A rotating quantum dot: 7 electrons (5 up, 2 down) with angular momentum 11 at coupling 1/2

In the 2D continuum and in oscillator units, 7 electrons (5 up, 2 down) have H = Σ (pᵢ² + rᵢ²)/2 + Σ 1/(2rᵢⱼ), with 21 pairs. Bound the lowest energy E with total angular momentum 11.

Final and intermediate bounds are rounded outwards (lower ones down, upper ones up), with their coefficients rounded in the safe direction. Gaps come from the printed bounds.

1. No repulsion. Angular momentum 11 takes at least 11 quanta, so E ≥ 11 + 7 = 18.

2. A tangent. 1/r is convex in r², so 1/r ≥ 3/(2d) − r²/(2d³) for any d > 0, which leaves a solvable oscillator. The sum of rᵢⱼ² is the particle number times the sum of squared distances from the centre of mass, so only the relative modes soften, to a frequency Ω. Here Ω² = 1 − 3.5/d³ and the constant is 15.75/d. The 11 quanta cost 1 each in the centre of mass and Ω < 1 otherwise, so with zero-point motion the oscillators give at least 1 + 17Ω. At and near the optimized d:
d = 2.3: Ω = √(1 − 3.5/2.3³) ≥ 0.8440 and E ≥ 1 + 17·0.8440 + 15.75/2.3 ≥ 22.195
d = 2.5: Ω = √(1 − 3.5/2.5³) ≥ 0.8809 and E ≥ 1 + 17·0.8809 + 15.75/2.5 ≥ 22.275
d = 3.2: Ω = √(1 − 3.5/3.2³) ≥ 0.9450 and E ≥ 1 + 17·0.9450 + 15.75/3.2 ≥ 21.986

3. A determinant. Fill the unit oscillator's orbitals, labelled by right and left circular quanta: (0,0) (1,0) (2,0) (3,0) (4,0) for spin up; (0,0) (1,0) for spin down. The pair distribution follows from the form factors ⟨a|e^(ik·r)|b⟩, quoted without e^(−x/2), where x = k²/2. Each mode contributes the Laguerre polynomial Lₙ(y) on the diagonal, and the squared modulus (m!/n!)y^(n−m)[Lₘ^(n−m)(y)]² between m < n quanta, with y = x/2. The squared form factors between different orbitals are x/2 for (0,0)(1,0); x²/8 for (0,0)(2,0); x³/48 for (0,0)(3,0); x⁴/384 for (0,0)(4,0); x − x²/2 + x³/16 for (1,0)(2,0); 3x²/8 − x³/8 + x⁴/96 for (1,0)(3,0); x³/12 − x⁴/48 + x⁵/768 for (1,0)(4,0); 3x/2 − 3x²/2 + x³/2 − x⁴/16 + x⁵/384 for (2,0)(3,0); 3x²/4 − x³/2 + 11x⁴/96 − x⁵/96 + x⁶/3072 for (2,0)(4,0); 2x − 3x² + 13x³/8 − 19x⁴/48 + 3x⁵/64 − x⁶/384 + x⁷/18432 for (3,0)(4,0).
The diagonal form factors sum to 7 − 11x/2 + 5x²/4 − 5x³/48 + x⁴/384, whose square is 49 − 77x + 191x²/4 − 365x³/24 + 527x⁴/192 − 37x⁵/128 + 5x⁶/288 − 5x⁷/9216 + x⁸/147456.
Exchange removes the sum of all squared moduli, 5 + 5x²/2 − 5x³/4 + 5x⁴/12 − 9x⁵/128 + 31x⁶/4608 − x⁷/3072 + x⁸/147456 (spin up) and 2 + x²/4 (spin down).
Halving the rest, Σ⟨e^(ik·rᵢⱼ)⟩ = (21 − 77x/2 + 45x²/2 − 335x³/48 + 149x⁴/128 − 7x⁵/64 + 49x⁶/9216 − x⁷/9216)e^(−x). By Fourier transformation, xʲe^(−x) adds to ⟨rˢ⟩ the Gaussian's value times (−s/2)(1 − s/2)…(j − 1 − s/2).
In Σ⟨1/rᵢⱼ⟩ the powers of x count as 1, 1/2, 3/4, 15/8, … times √(π/2), which gives (21 − 77/4 + 135/8 − 1675/128 + 15645/2048 − 6615/2048 + 56595/65536 − 15015/131072)·√(π/2) ≤ 13.408.
No particle can lose a quantum, so the centre of mass is in its ground state, and the relative motion has the oscillator energy 11 + 6 = 17, half of it kinetic.

4. The upper bound. Stretching only the relative coordinates by t gives ⟨H⟩ ≤ 1 + 17/(2t²) + 17t²/2 + 6.704/t. At t = 1.09, E ≤ 24.404.

Result: 22.275 ≤ E ≤ 24.404. The gap is 33.2% of the trial energy's rise above step 1, 6.404.

The single tangent and the same determinant at other couplings, with gaps relative to the upper bound's rise above 18:
Coupling 0.1: 18.8764 ≤ 1 + 17·√(1 − 0.7/2.4³) + 3.15/2.4 ≤ E ≤ 1 + (17/2)(1.02² + 1/1.02²) + 1.3408/1.02 ≤ 19.3279, a gap of 34.0%
Coupling 0.3: 20.5963 ≤ 1 + 17·√(1 − 2.1/2.5³) + 9.45/2.5 ≤ E ≤ 1 + (17/2)(1.06² + 1/1.06²) + 4.0224/1.06 ≤ 21.9103, a gap of 33.6%
Coupling 0.75: 24.322 ≤ 1 + 17·√(1 − 5.25/2.6³) + 23.625/2.6 ≤ E ≤ 1 + (17/2)(1.14² + 1/1.14²) + 10.056/1.14 ≤ 27.409, a gap of 32.8%
Coupling 1.25: 28.257 ≤ 1 + 17·√(1 − 8.75/2.74³) + 39.375/2.74 ≤ E ≤ 1 + (17/2)(1.22² + 1/1.22²) + 16.76/1.22 ≤ 33.100, a gap of 32.1%
Coupling 2.5: 37.344 ≤ 1 + 17·√(1 − 17.5/3.04³) + 78.75/3.04 ≤ E ≤ 1 + (17/2)(1.4² + 1/1.4²) + 33.52/1.4 ≤ 45.940, a gap of 30.8%

Second case. 7 electrons (4 up, 3 down) have H = Σ (pᵢ² + rᵢ²)/2 + Σ 1/(2rᵢⱼ), with 21 pairs.

1. No repulsion. As in the last case.

2. A tangent. As in the last case.

3. A determinant. Fill the unit oscillator's orbitals, labelled by right and left circular quanta: (0,0) (1,0) (2,0) (3,0) for spin up; (0,0) (2,0) (3,0) for spin down. The squared form factors between different orbitals are x/2 for (0,0)(1,0); x²/8 for (0,0)(2,0); x³/48 for (0,0)(3,0); x − x²/2 + x³/16 for (1,0)(2,0); 3x²/8 − x³/8 + x⁴/96 for (1,0)(3,0); 3x/2 − 3x²/2 + x³/2 − x⁴/16 + x⁵/384 for (2,0)(3,0).
The diagonal form factors sum to 7 − 11x/2 + x² − x³/24, whose square is 49 − 77x + 177x²/4 − 139x³/12 + 35x⁴/24 − x⁵/12 + x⁶/576.
Exchange removes the sum of all squared moduli, 4 + 3x²/2 − x³/2 + 11x⁴/96 − x⁵/96 + x⁶/2304 (spin up) and 3 − 2x + 3x²/2 − 3x³/8 + 3x⁴/32 − x⁵/96 + x⁶/2304 (spin down).
Halving the rest, Σ⟨e^(ik·rᵢⱼ)⟩ = (21 − 75x/2 + 165x²/8 − 257x³/48 + 5x⁴/8 − x⁵/32 + x⁶/2304)e^(−x).
In Σ⟨1/rᵢⱼ⟩ the powers of x count as 1, 1/2, 3/4, 15/8, … times √(π/2), which gives (21 − 75/4 + 495/32 − 1285/128 + 525/128 − 945/1024 + 1155/16384)·√(π/2) ≤ 13.698.
Its centre of mass isn't in the ground state, so the determinant is kept whole, with the oscillator energy 18, half of it kinetic.

4. The upper bound. Stretching that state by t gives ⟨H⟩ ≤ 9/t² + 9t² + 6.849/t. At t = 1.09, E ≤ 24.552.

Result: 22.275 ≤ E ≤ 24.552. The gap is 34.8% of the trial energy's rise above step 1, 6.552.

The single tangent and the same determinant at other couplings, with gaps relative to the upper bound's rise above 18:
Coupling 0.1: 18.8764 ≤ 1 + 17·√(1 − 0.7/2.4³) + 3.15/2.4 ≤ E ≤ 9(1.02² + 1/1.02²) + 1.3698/1.02 ≤ 19.3571, a gap of 35.4%
Coupling 0.3: 20.5963 ≤ 1 + 17·√(1 − 2.1/2.5³) + 9.45/2.5 ≤ E ≤ 9(1.06² + 1/1.06²) + 4.1094/1.06 ≤ 21.9992, a gap of 35.1%
Coupling 0.75: 24.322 ≤ 1 + 17·√(1 − 5.25/2.6³) + 23.625/2.6 ≤ E ≤ 9(1.13² + 1/1.13²) + 10.2735/1.13 ≤ 27.633, a gap of 34.4%
Coupling 1.25: 28.257 ≤ 1 + 17·√(1 − 8.75/2.74³) + 39.375/2.74 ≤ E ≤ 9(1.21² + 1/1.21²) + 17.1225/1.21 ≤ 33.475, a gap of 33.7%
Coupling 2.5: 37.344 ≤ 1 + 17·√(1 − 17.5/3.04³) + 78.75/3.04 ≤ E ≤ 9(1.38² + 1/1.38²) + 34.245/1.38 ≤ 46.681, a gap of 32.6%

Those upper bounds use this case's own determinant. H doesn't involve spin, so every level of the more polarized first case also occurs here, and its upper bounds carry over. At coupling 1/2 that improves 24.552 to E ≤ 24.404.